The 6hφ level of ArH¹⁸⁺ at R = 0.6 bohr

An electron in ℝ³ has H = −½Δ − 18/r_A − 1/r_B in atomic units, with A and B fixed 0.6 apart. In ξ = (r_A+r_B)/0.6 and η = (r_B−r_A)/0.6, 6hφ has axial angular momentum m = 3, no node in ξ and 2 nodes in η. We enclose the 6hφ eigenvalue E.

Bounds are rounded outwards (lower ones down, upper ones up). Gaps and percentages come from the printed numbers, unless stated otherwise.

At R = 0 the level is the 6h state of charge 19, at −361/72. 4fφ, 5gφ and 6hφ never cross, so at large R they end at −81/8 (n = 4 on A), −162/25 (n = 5 on A) and −9/2 (n = 6 on A), 6hφ with parabolic numbers n₁ = 0, n₂ = 2. The united-atom series −361/72 − (361/77220)R² estimates −5.0156, without proof.

With E = −(50/9)p², 2r_Ar_B(H−E) splits into
X = −∂(ξ²−1)∂ + 9/(ξ²−1) + p²(ξ²−1) − 11.4ξ on ξ > 1 and Y = −∂(1−η²)∂ + 9/(1−η²) + p²(1−η²) − 10.2η on |η| < 1.
Let α be X's lowest eigenvalue, and β Y's third. Both grow with p, and they cancel at the p of 6hφ. So any p and λ with α ≥ λ ≥ −β prove E ≥ −(50/9)p², and the reverse inequalities prove the reverse.

For a lower bound take p = 0.955 and λ = −30.5, and put ν = 11.4/2p = 1140/191 and x = 1.91(ξ−1). Expand in Laguerre functions, f = x^(3/2) e^(−x/2) Σ cₖLₖ⁽³⁾(x), whose squared norms go as the binomials C(k+3,3). X is the diagonal 3.82(k+2) − ν(ν−1) − 11.4, plus D†D with D = x d/dx + x/2 − 949/191, minus 8.595/(x+3.82). D†D is a sum of squares that link neighbouring k. The last term is −9/4 plus more squares, since f²x/(x+3.82) is the minimum of (f−d)² + xd²/3.82 over a second series d with coefficients dₖ. Dropping the squares that reach k ≥ 3 can only lower X + 30.5. It leaves a diagonal tail ≥ 6.29 and this form, exact in the proof and rounded here:
−5.165c₀² − 5.382c₁² + 24.75c₂² + (3.469c₀ + 4c₁)² + 4(2.469c₁ + 5c₂)² + 2.25(c₀ − d₀)² + 9(c₁ − d₁)² + 22.5(c₂ − d₂)² + 2.356(d₀ − d₁)² + 11.78(d₁ − d₂)².
Gaussian elimination, here and below on the exact form, gives the pivots 4.61 (d₀), 8.02 (c₀), 21.8 (d₁), 17.7 (c₁), 27.1 (d₂), 4.47 (c₂). Each negative one counts an eigenvalue under λ, and with no negative pivot, α ≥ −30.5.

On series Σ (2l+1)uₗPₗ⁽³⁾(η) of associated Legendre functions, Y − 30.5 has the form Σ C(l+3,6)[(2l+1)(l²+l−40.7)uₗ² + 10.2(l+4)(uₗ−uₗ₊₁)² + 0.912025(l+4)(l+5)(uₗ−uₗ₊₂)²/(2l+3)]. Dropping the squares that reach l ≥ 9 leaves a tail ≥ 49.3 and this symmetric 6×6 band matrix:
l | diagonal | to l+1 | to l+2 | pivot
3 | −123.8 | −71.4 | −5.675 | −124
4 | −619.7 | −571.2 | −41.79 | −579
5 | 28.47 | −2570 | −176.8 | 586
6 | 13162 | −8568 | −561.8 | 2251
7 | 80502 | −23562 | – | 41776
8 | 269954 | – | – | 253768
With 2 negative pivots, β ≥ 30.5 and E ≥ −(50/9)(0.955)² ≥ −5.07.

For an upper bound keep every square, but set the coefficients with k ≥ 3 or l ≥ 9 to zero, which can only raise α and β. At p = 0.945, λ = −30.7 and ν = 380/63, X + 30.7 gives
−5.740c₀² − 7.841c₁² + 18.20c₂² + (3.532c₀ + 4c₁)² + 4(2.532c₁ + 5c₂)² + 10(1.532c₂)² + 2.25(c₀ − d₀)² + 9(c₁ − d₁)² + 22.5(c₂ − d₂)² + 2.381(d₀ − d₁)² + 11.90(d₁ − d₂)² + 35.71d₂²,
which is about −1.3 at (d₀, c₀, d₁, c₁, d₂, c₂) = (2, 5, −1, −3, 0, 1), so α < −30.7. Y − 30.7 gives Σ C(l+3,6)[(2l+1)(l²+l−40.9)uₗ² + 10.2(l+4)(uₗ−uₗ₊₁)² + 0.893025(l+4)(l+5)(uₗ−uₗ₊₂)²/(2l+3)]:
l | diagonal | to l+1 | to l+2 | pivot
3 | −125.3 | −71.4 | −5.557 | −125
4 | −633.2 | −571.2 | −40.92 | −593
5 | −36.93 | −2570 | −173.1 | 508
6 | 12931 | −8568 | −550.1 | 319
7 | 81324 | −23562 | – | −197871
8 | 328308 | – | – | 335381
With 3 negative pivots, β < 30.7 and E < −4.96.

Keeping N Laguerre and L Legendre terms, and tuning p, gives these bounds on E. The spreads are the distances between the two bounds on α, and on β, at the true p.
N | L | α spread | β spread | lower | upper | gap/(−E) | time
0 | 0 | – | – | −8.72 | none | – | 5 ms
2 | 4 | 4 | 2 | −5.56 | −4.60 | 19% | 9 ms
3 | 6 | 0.4 | 0.003 | −5.038 | −4.983 | 1.1% | 8 ms
4 | 6 | 0.002 | 0.003 | −5.01513 | −5.01431 | 0.016% | 8 ms
5 | 8 | 1×10⁻⁵ | 5×10⁻⁷ | −5.0145437 | −5.0145420 | 3.4×10⁻⁵% | 8 ms
6 | 8 | 3×10⁻⁷ | 5×10⁻⁷ | −5.01454311 | −5.01454299 | 2.4×10⁻⁶% | 8 ms
The first row, with no squares, solves 8p + 5.7/p − 32.49/p² = −6.15. With long cuts but one whole group of squares omitted, the bound is −7.21 without 10.2(1−η) (44% too low), −5.68 without D†D (13% too low), −5.26 without the differences of the dₖ (4.9% too low) and −5.108 without p²(1−η²) (1.9% too low). The estimate −5.0156 was 0.021% too low.

Uncertified, the eigenfunctions of X and Y for 6hφ have ⟨ξ⟩ = 5.862, ⟨ξ²⟩ = 37.33, ⟨η⟩ = −0.004 and ⟨η²⟩ = 0.338. So ⟨1/r_A⟩ = (10/3)(5.862 − 0.004)/(37.33 − 0.338) = 0.528, ⟨1/r_B⟩ = (10/3)(5.862 + 0.004)/(37.33 − 0.338) = 0.529. Their unrounded values give ⟨−½Δ⟩ = 5.01 and, by the virial theorem, dE/dR = 0.0012.

Stretching ArH¹⁸⁺ in 6hφ, cuts that reach a gap of 0.01% before rounding give:
R | p | N | L | E
0.3 | 0.48 | 5 | 6 | [−5.0143, −5.0142]
0.6 | 0.95 | 4 | 7 | [−5.0147, −5.0143]
1 | 1.6 | 4 | 8 | [−5.0112, −5.0110]
1.5 | 2.4 | 4 | 9 | [−4.9929, −4.9927]
2.5 | 3.9 | 4 | 10 | [−4.9105, −4.9101]
5 | 7.7 | 3 | 14 | [−4.7275, −4.7270]
At R = 0.6 the level is below both its limits, so neither −361/72 nor −9/2 bounds it from below.